Local energies for hard-core bosons on a graph of eight sites and 13 bonds

The bonds ⟨ij⟩ are 1–2, 2–3, 2–4, 2–5, 2–6, 3–4, 3–5, 3–6, 4–5, 4–6, 5–6, 5–7, 6–8. N bosons, at most one to a site, have H = Σ [V nᵢnⱼ − t(bᵢ†bⱼ + bⱼ†bᵢ)]. Enclose the lowest eigenvalue E₀ for
  (a) N = 2; t = 1; V = −2 on 2–5, 2–6, 5–6, 3 on 1–2, 3–4, 5–7, 6–8 and 4 elsewhere
  (b) N = 2; t = 2; V = 1
  (c) N = 2; t = 2 on 1–2, 3–4, 5–7, 6–8 and 1 elsewhere; V = −4 on 3–4 and 6 elsewhere

Bounds are rounded outwards (lower ones down, upper ones up). Percentages come from the rounded numbers as printed.

(a) No off-diagonal element is positive, so by Perron–Frobenius some ground state is nonnegative and has every symmetry. Up to the site permutations (1 7 8)(2 5 6), (3 4) and (1 7)(2 5), the amplitudes (with their weights) are ψ₁ on 11000000 (3), ψ₂ on 10100000 (6), ψ₃ on 10001000 (6), ψ₄ on 10000010 (3), ψ₅ on 01100000 (6), ψ₆ on 01001000 (3), ψ₇ on 00110000 (1). The weight w counts the configurations that share an amplitude. H is symmetric for the squared norm Σ wψ², and ⟨H⟩ = Σ wψ(Hψ)/Σ wψ². On the amplitudes, H acts as
  (Hψ)₁ = 3ψ₁ − 2ψ₂ − 2ψ₃
  (Hψ)₂ = −ψ₁ − ψ₂ − 2ψ₃ − ψ₅
  (Hψ)₃ = −ψ₁ − 2ψ₂ − ψ₃ − ψ₄ − ψ₆
  (Hψ)₄ = −2ψ₃
  (Hψ)₅ = −ψ₂ + ψ₅ − 2ψ₆ − ψ₇
  (Hψ)₆ = −2ψ₃ − 4ψ₅ − 4ψ₆
  (Hψ)₇ = −6ψ₅ + 3ψ₇
The row sums are −1, −5, −6, −2, −3, −10, −3, so E₀ ≥ −10 (Gershgorin).

For any positive ψ, the lowest level is a weighted average of the entry-by-entry ratios Hψ/ψ, as the overlap of ψ with that nonnegative ground state shows. So the least ratio is a lower bound (Barta), while ⟨H⟩ is an upper bound. ψ = (1, 2, 2, 1, 2, 5, 2) gives Hψ = (−5, −9, −13, −4, −12, −32, −6), with ratios −5, −4.5, −6.5, −4, −6, −6.4, −3. The least gives E₀ ≥ −13/2 = −6.5, and ⟨H⟩ = (−15 − 108 − 156 − 12 − 144 − 480 − 12)/(3 + 24 + 24 + 3 + 24 + 75 + 4) = −927/157 ≤ −5.9044.

ψ = (3, 5, 7, 3, 7, 20, 5) gives Hψ = (−15, −29, −43, −14, −43, −122, −27), with ratios of about −5, −5.8, −6.14, −4.67, −6.14, −6.1, −5.4. The least gives E₀ ≥ −43/7 ≥ −6.1429, and ⟨H⟩ = (−135 − 870 − 1806 − 126 − 1806 − 7320 − 135)/(27 + 150 + 294 + 27 + 294 + 1200 + 25) ≤ −6.0475.

ψ = (11, 20, 29, 10, 30, 86, 20) gives Hψ = (−65, −119, −176, −58, −182, −522, −120), with ratios of about −5.91, −5.95, −6.07, −5.8, −6.07, −6.07, −6. The least gives E₀ ≥ −261/43 ≥ −6.0698, and ⟨H⟩ = (−2145 − 14280 − 30624 − 1740 − 32760 − 134676 − 2400)/(363 + 2400 + 5046 + 300 + 5400 + 22188 + 400) ≤ −6.0565.

Hence −6.0698 ≤ E₀ ≤ −6.0565, a gap of 0.33% of the trial energy's depth below the best unsymmetrized configuration (at −2). Numerically (uncertified) E₀ ≈ −6.0570, so the lower bound has 96% of the slack.

(b) Now
  (Hψ)₁ = ψ₁ − 4ψ₂ − 4ψ₃
  (Hψ)₂ = −2ψ₁ − 2ψ₂ − 4ψ₃ − 2ψ₅
  (Hψ)₃ = −2ψ₁ − 4ψ₂ − 2ψ₃ − 2ψ₄ − 2ψ₆
  (Hψ)₄ = −4ψ₃
  (Hψ)₅ = −2ψ₂ − 5ψ₅ − 4ψ₆ − 2ψ₇
  (Hψ)₆ = −4ψ₃ − 8ψ₅ − 3ψ₆
  (Hψ)₇ = −12ψ₅ + ψ₇
The row sums are −7, −10, −12, −4, −13, −15, −11, so E₀ ≥ −15.

ψ = (2, 2, 2, 1, 4, 4, 4) gives Hψ = (−14, −24, −26, −8, −48, −52, −44), with ratios −7, −12, −13, −8, −12, −13, −11. The least gives E₀ ≥ −13, and ⟨H⟩ = (−84 − 288 − 312 − 24 − 1152 − 624 − 176)/(12 + 24 + 24 + 3 + 96 + 48 + 16) = −2660/223 ≤ −11.9282.

ψ = (6, 8, 9, 3, 17, 19, 16) gives Hψ = (−62, −98, −106, −36, −209, −229, −188), with ratios of about −10.33, −12.25, −11.78, −12, −12.29, −12.05, −11.75. The least gives E₀ ≥ −209/17 ≥ −12.2942, and ⟨H⟩ = (−1116 − 4704 − 5724 − 324 − 21318 − 13053 − 3008)/(108 + 384 + 486 + 27 + 1734 + 1083 + 256) ≤ −12.0762.

ψ = (16, 25, 27, 9, 56, 61, 52) gives Hψ = (−192, −302, −326, −108, −678, −739, −620), with ratios of about −12, −12.08, −12.07, −12, −12.11, −12.11, −11.92. The least gives E₀ ≥ −739/61 ≥ −12.1148, and ⟨H⟩ = (−9216 − 45300 − 52812 − 2916 − 227808 − 135237 − 32240)/(768 + 3750 + 4374 + 243 + 18816 + 11163 + 2704) ≤ −12.0887.

Hence −12.1148 ≤ E₀ ≤ −12.0887, a gap of 0.22% of the trial energy's depth below the best unsymmetrized configuration (at 0). Numerically E₀ ≈ −12.0890, so the lower bound has 99% of the slack.

(c) Now
  (Hψ)₁ = 6ψ₁ − 2ψ₂ − 2ψ₃
  (Hψ)₂ = −ψ₁ − 2ψ₂ − 2ψ₃ − 2ψ₅
  (Hψ)₃ = −ψ₁ − 2ψ₂ − ψ₃ − 2ψ₄ − 2ψ₆
  (Hψ)₄ = −4ψ₃
  (Hψ)₅ = −2ψ₂ + 2ψ₅ − 2ψ₆ − ψ₇
  (Hψ)₆ = −4ψ₃ − 4ψ₅ + 4ψ₆
  (Hψ)₇ = −6ψ₅ − 4ψ₇
The row sums are 2, −7, −8, −4, −3, −4, −10, so E₀ ≥ −10.

ψ = (1, 3, 3, 2, 2, 2, 6) gives Hψ = (−6, −17, −18, −12, −12, −12, −36), with ratios of about −6, −5.67, −6, −6, −6, −6, −6. The least gives E₀ ≥ −6, and ⟨H⟩ = (−18 − 306 − 324 − 72 − 144 − 72 − 216)/(3 + 54 + 54 + 12 + 24 + 12 + 36) = −384/65 ≤ −5.9076.

ψ = (12, 32, 34, 23, 23, 23, 72) gives Hψ = (−60, −190, −202, −136, −136, −136, −426), with ratios of about −5, −5.94, −5.94, −5.91, −5.91, −5.91, −5.92. The least gives E₀ ≥ −101/17 ≥ −5.9412, and ⟨H⟩ = (−2160 − 36480 − 41208 − 9384 − 18768 − 9384 − 30672)/(432 + 6144 + 6936 + 1587 + 3174 + 1587 + 5184) ≤ −5.9118.

Hence −5.9412 ≤ E₀ ≤ −5.9118, a gap of 1.5% of the trial energy's depth below the best unsymmetrized configuration (at −4). Numerically E₀ ≈ −5.9130, so the lower bound has 96% of the slack.